A local energy with a node for a quadratic-plus-quartic potential in three dimensions

(a) A particle in three dimensions has H = −∇² + V with V = r⁴/2 − r² (ħ²/2m = 1). E₀ < E₁ < … are its levels with angular momentum ℓ = 3. Bound the excited level E₁.
(b) As in (a), with V = r⁴ − r².

Bounds are rounded outwards (lower ones down, upper ones up). Gaps and percentages come from the rounded numbers as printed.

(a) Writing ψ = r³Yf(r), with Y a spherical harmonic, makes f a radial function in 9 dimensions, with ∇²f = f″ + 8f′/r and weight r⁸.

Let ξ = P exp(−∫W dr) have one node. States that vanish at ξ's node form a subspace of codimension one, on which Barta's argument works on each side, so E₁ ≥ inf U with U = Hξ/ξ = V + div W − W² + (2WP′ − ∇²P)/P and div W = W′ + 8W/r. W is chosen to cancel the pole, and primes mean d/dr.

Take P = r² − 3 and W = 3r/2. Then
  2WP′ − ∇²P = 6r² − 18 = 6(r² − 3)
  V + div W − W² = r⁴/2 − 13r²/4 + 27/2
  U = r⁴/2 − 13r²/4 + 39/2
  U − 71/5 = r⁴/2 − 13r²/4 + 53/10 = (1/2)(r² − 13/4)² + 3/160 ≥ 0
so E₁ ≥ 71/5 = 14.2.

Upper bound. The eigenvalues of H on any two-dimensional subspace, its Ritz values, lie above E₀ and E₁ in turn. Take φ = r e^(−r²) and the orthogonal χ = (r² − 11/4)φ. Matrix elements are taken as (g, Hh) = ∫(g′h′ + Vgh). Averaging over the normalized φ², ⟨rⁿ⁺²⟩/⟨rⁿ⟩ = (n + 11)/4, so ⟨1/r²⟩ = 4/9, ⟨r²⟩ = 11/4, ⟨r⁴⟩ = 143/16, ⟨r⁶⟩ = 2145/64 and ⟨r⁸⟩ = 36465/256. Then
  (φ, Hφ) = ⟨r⁴/2 + 3r² − 4 + 1/r²⟩ = 143/32 + 33/4 − 4 + 4/9 = 2639/288
  (φ, Hχ) = ⟨r⁶/2 + 13r⁴/8 − 65r²/4 + 14 − 11/(4r²)⟩ = 2145/128 + 1859/128 − 715/16 + 14 − 11/9 = −181/288
  (χ, Hχ) = ⟨r⁸/2 + r⁶/4 − 791r⁴/32 + 1211r²/16 − 187/4 + 121/(16r²)⟩ = 36465/512 + 2145/256 − 113113/512 + 13321/64 − 187/4 + 121/36 = 53977/2304
  ‖χ‖² = ⟨r⁴ − 11r²/2 + 121/16⟩ = 143/16 − 121/8 + 121/16 = 11/8
The Ritz values solve (E − 2639/288)(E − 4907/288) = 32761/114048, so E₀ ≤ 3773/288 − √((63/16)² + 32761/114048) < 9.13 and E₁ ≤ 3773/288 + √((63/16)² + 32761/114048) < 17.08.

So 14.20 ≤ E₁ ≤ 17.08, a gap of 37% of the spacing E₁ − E₀ (7.85). Numerically (uncertified) E₁ ≈ 16.958. On the same scale the lower bound misses it by 35%, and the upper by 1.6%.

(b) Take P = r² − 2 and W = 9r/4. Then
  2WP′ − ∇²P = 9r² − 18 = 9(r² − 2)
  V + div W − W² = r⁴ − 97r²/16 + 81/4
  U = r⁴ − 97r²/16 + 117/4
  U − 20 = r⁴ − 97r²/16 + 37/4 = (r² − 97/32)² + 63/1024 ≥ 0
so E₁ ≥ 20.

Upper bound. Take φ = √r·e^(−5r²/4) and the orthogonal χ = (r² − 2)φ. Averaging over the normalized φ², ⟨rⁿ⁺²⟩/⟨rⁿ⟩ = (n + 10)/5, so ⟨1/r²⟩ = 5/8, ⟨r²⟩ = 2, ⟨r⁴⟩ = 24/5, ⟨r⁶⟩ = 336/25 and ⟨r⁸⟩ = 5376/125. Then
  (φ, Hφ) = ⟨r⁴ + 21r²/4 − 5/2 + 1/(4r²)⟩ = 24/5 + 21/2 − 5/2 + 5/32 = 2073/160
  (φ, Hχ) = ⟨r⁶ + 13r⁴/4 − 18r² + 25/4 − 1/(2r²)⟩ = 336/25 + 78/5 − 36 + 25/4 − 5/16 = −409/400
  (χ, Hχ) = ⟨r⁸ + 5r⁶/4 − 59r⁴/2 + 229r²/4 − 15 + 1/r²⟩ = 5376/125 + 84/5 − 708/5 + 229/2 − 15 + 5/8 = 18333/1000
  ‖χ‖² = ⟨r⁴ − 4r² + 4⟩ = 24/5 − 8 + 4 = 4/5
The Ritz values solve (E − 2073/160)(E − 18333/800) = 167281/128000, so E₀ ≤ 14349/800 − √((249/50)² + 167281/128000) < 12.83 and E₁ ≤ 14349/800 + √((249/50)² + 167281/128000) < 23.05.

So 20.00 ≤ E₁ ≤ 23.05, a gap of 30% of the spacing E₁ − E₀ (10.1). Numerically (uncertified) E₁ ≈ 22.924. On the same scale the lower bound misses it by 29%, and the upper by 1.2%.